Contact forces on a line: energy bounds for AAB, ABB and AABB with masses 2 : 1

Particles on a continuous line, at zero total momentum, have H = Σpᵢ²/2mᵢ − Σgᵢⱼ δ(xᵢ − xⱼ), with ħ = 1, masses m_A = 2 and m_B = 1, and couplings g_AA = 0, g_AB = 4 and g_BB = −1. Like particles are bosons. Bound the bottom E of the spectrum of AAB, ABB and AABB, and test its stability.

Bounds given as decimals are rounded outwards (lower ones down, upper ones up), and decimal values of ε down. Percentages come from the printed numbers.

Pairs. If the kinetic energy is shared out as Σaᵢⱼpᵢⱼ², with pᵢⱼ conjugate to xᵢ − xⱼ, each attractive pair contributes at least −g²/4a. With μ the reduced mass, the naive a = 1/[2μ(N − 1)], for N particles, drops the pairs' overall motion, and Hall and Post's a = (mᵢ + mⱼ)/(2μΣm) does not. Their optimized version also mixes spectators' momenta into each pᵢⱼ (particles are numbered alphabetically). Percentages are gaps to the best upper bound, relative to its size.
For AAB, the attractive pairs AB get a = 3/8 and E ≥ 2 × (−32/3) = −64/3 (85%), or a = 9/20 and E ≥ 2 × (−80/9) = −160/9 (54%). With p₁₃ = (p₁ − p₃)/2 − (2/17)p₂, the shares can be a = 0.65414, rounded down, and E ≥ −12.23 (5.9%).
For ABB, the attractive pairs AB get a = 3/8 and E ≥ 2 × (−32/3) = −64/3 (126%), or a = 9/16 and E ≥ 2 × (−64/9) = −128/9 (50%). With p₁₂ = (p₁ − p₂)/2 + (21/64)p₃, the shares can be a = 0.72817, rounded down, and E ≥ −10.987 (16%).
For AABB, the attractive pairs AB get a = 1/4 and E ≥ 4 × (−16) = −64 (162%), or a = 3/8 and E ≥ 4 × (−32/3) = −128/3 (75%). With p₁₃ = (p₁ − p₃)/2 + (1/56)p₂ + (51/280)p₄, the shares can be a = 0.53692, rounded down, and E ≥ −29.80 (22%).

Orderings. Cut space into the orderings of the particles, and split each contact's g into shares y and y′ for the two orderings that meet there. In one ordering, give the particles numbers u that step up by y from left to right. Completing the squares |∂ᵢΨ + 2mᵢuᵢΨ|², with Σmu shifted to 0, absorbs those shares and leaves the energy ε = −2[Σmu² − (Σmu)²/Σm], so E ≥ min ε. One choice is y = g/2. Another is Barta's, 2mᵢuᵢ = −∂ᵢ ln ψ for ψ = exp(−Σκᵢⱼ|xᵢ − xⱼ|) with κ = μg, and then ε is ψ's local energy. Mirror images are counted together.
For AAB, κ = 0 (AA) and 8/3 (AB).
ordering | ε for y = g/2 | 2mu from ψ | its ε
AAB | −32/5 | −8/3, −8/3, 16/3 | −160/9
ABA | −32 | −8/3, 0, 8/3 | −32/9
Halving is limited by ABA, where u = (0, 2, 4) and E ≥ −2[36 − 10²/5] = −32 (177%). Barta's choice is limited by AAB, and gives E ≥ −160/9 (54%).
For ABB, κ = 8/3 (AB) and −1/2 (BB).
ordering | ε for y = g/2 | 2mu from ψ | its ε
ABB | −51/8 | −16/3, 19/6, 13/6 | −521/36
BAB | −16 | −13/6, 0, 13/6 | −169/36
Halving is limited by BAB, where u = (0, 2, 4) and E ≥ −2[24 − 8²/4] = −16 (69%). Barta's choice is limited by ABB, and gives E ≥ −521/36 (53%).
For AABB, κ = 0 (AA), 8/3 (AB) and −1/2 (BB).
ordering | ε for y = g/2 | 2mu from ψ | its ε
AABB | −101/12 | −16/3, −16/3, 35/6, 29/6 | −515/12
ABAB | −176/3 | −16/3, 1/2, 0, 29/6 | −227/12
ABBA | −99/4 | −16/3, 1/2, −1/2, 16/3 | −521/36
BAAB | −16 | −29/6, 0, 0, 29/6 | −841/36
Halving is limited by ABAB, where u = (0, 2, 4, 6) and E ≥ −2[72 − 16²/6] = −176/3 (140%). Barta's choice is limited by AABB, and gives E ≥ −515/12 (76%).

Best shares. Maximizing min ε, with y + y′ ≥ g at each contact, is a convex problem, whose solution is rounded here. The last column compares its multipliers with the orderings' probabilities in the best one-term trial state, each rounded so that they add up to 1. For AAB:
ordering | y | ε | probability
AAB | 0, 2.76 | −12.19 | 0.691 / 0.593
ABA | 1.24, 1.24 | −12.31 | 0.309 / 0.407
So E ≥ −12.31, and with six decimals in y, E ≥ −12.23 (5.9%, 0.05 s).
For ABB:
ordering | y | ε | probability
ABB | 2.43, −0.5 | −9.755 | 0.589 / 0.505
BAB | 1.57, 1.57 | −9.860 | 0.411 / 0.495
So E ≥ −9.860, and with six decimals in y, E ≥ −9.798 (3.6%, 0.01 s).
For AABB:
ordering | y | ε | probability
AABB | 0, 3.3, −0.5 | −25.06 | 0.301 / 0.230
ABAB | 1.5, 0.7, 1.99 | −25.04 | 0.345 / 0.381
ABBA | 2.01, −0.5, 2.01 | −25.04 | 0.123 / 0.155
BAAB | 2.5, 0, 2.5 | −25.00 | 0.231 / 0.234
So E ≥ −25.06, and with six decimals in y, E ≥ −25.04 (2.5%, 0.02 s).

Upper bounds. The state exp(−Σ c × gap between neighbours) is continuous if each rate c depends only on the two groups that the gap separates, and an ordering then has weight Π1/c, as does its mirror image.
For AAB, ψ has c = 8/3 (A|AB) and 16/3 (B|AA), and the weighted mean of its ε gives E ≤ −32/3. Rates (3.5, 4.8) give −11.38, and a sum of six such terms gives −11.55 (0.2 s).
For ABB, ψ has c = 16/3 (A|BB) and 13/6 (B|AB), and the weighted mean of its ε gives E ≤ −9.077. Rates (4.9, 2.5) give −9.377, and a sum of six such terms gives −9.453 (0.3 s).
For AABB, ψ has c = 16/3 (A|ABB), 29/6 (B|AAB), 32/3 (AA|BB) and 29/6 (AB|AB), and the weighted mean of its ε gives E ≤ −23.51. Rates (5.9, 4.8, 9.6, 5.8) give −24.17, and a sum of six such terms gives −24.43 (2.2 s).

Result. The same method bounds the fragments, whose energies are the break-up thresholds. For AAB, −12.23 ≤ E ≤ −11.55. The thresholds obey E(AB) ≥ −16/3 and E(AA) ≥ 0, so AAB is stable by at least 6.2. For ABB, −9.798 ≤ E ≤ −9.453. The thresholds obey E(AB) ≥ −16/3 and E(BB) ≥ 0, so ABB is stable by at least 4.1. For AABB, −25.04 ≤ E ≤ −24.43. The thresholds obey E(AAB) ≥ −12.23, E(AB) + E(AB) ≥ −10.67, E(ABB) ≥ −9.80 and E(BB) + E(AA) ≥ 0, so AABB is stable by at least 12.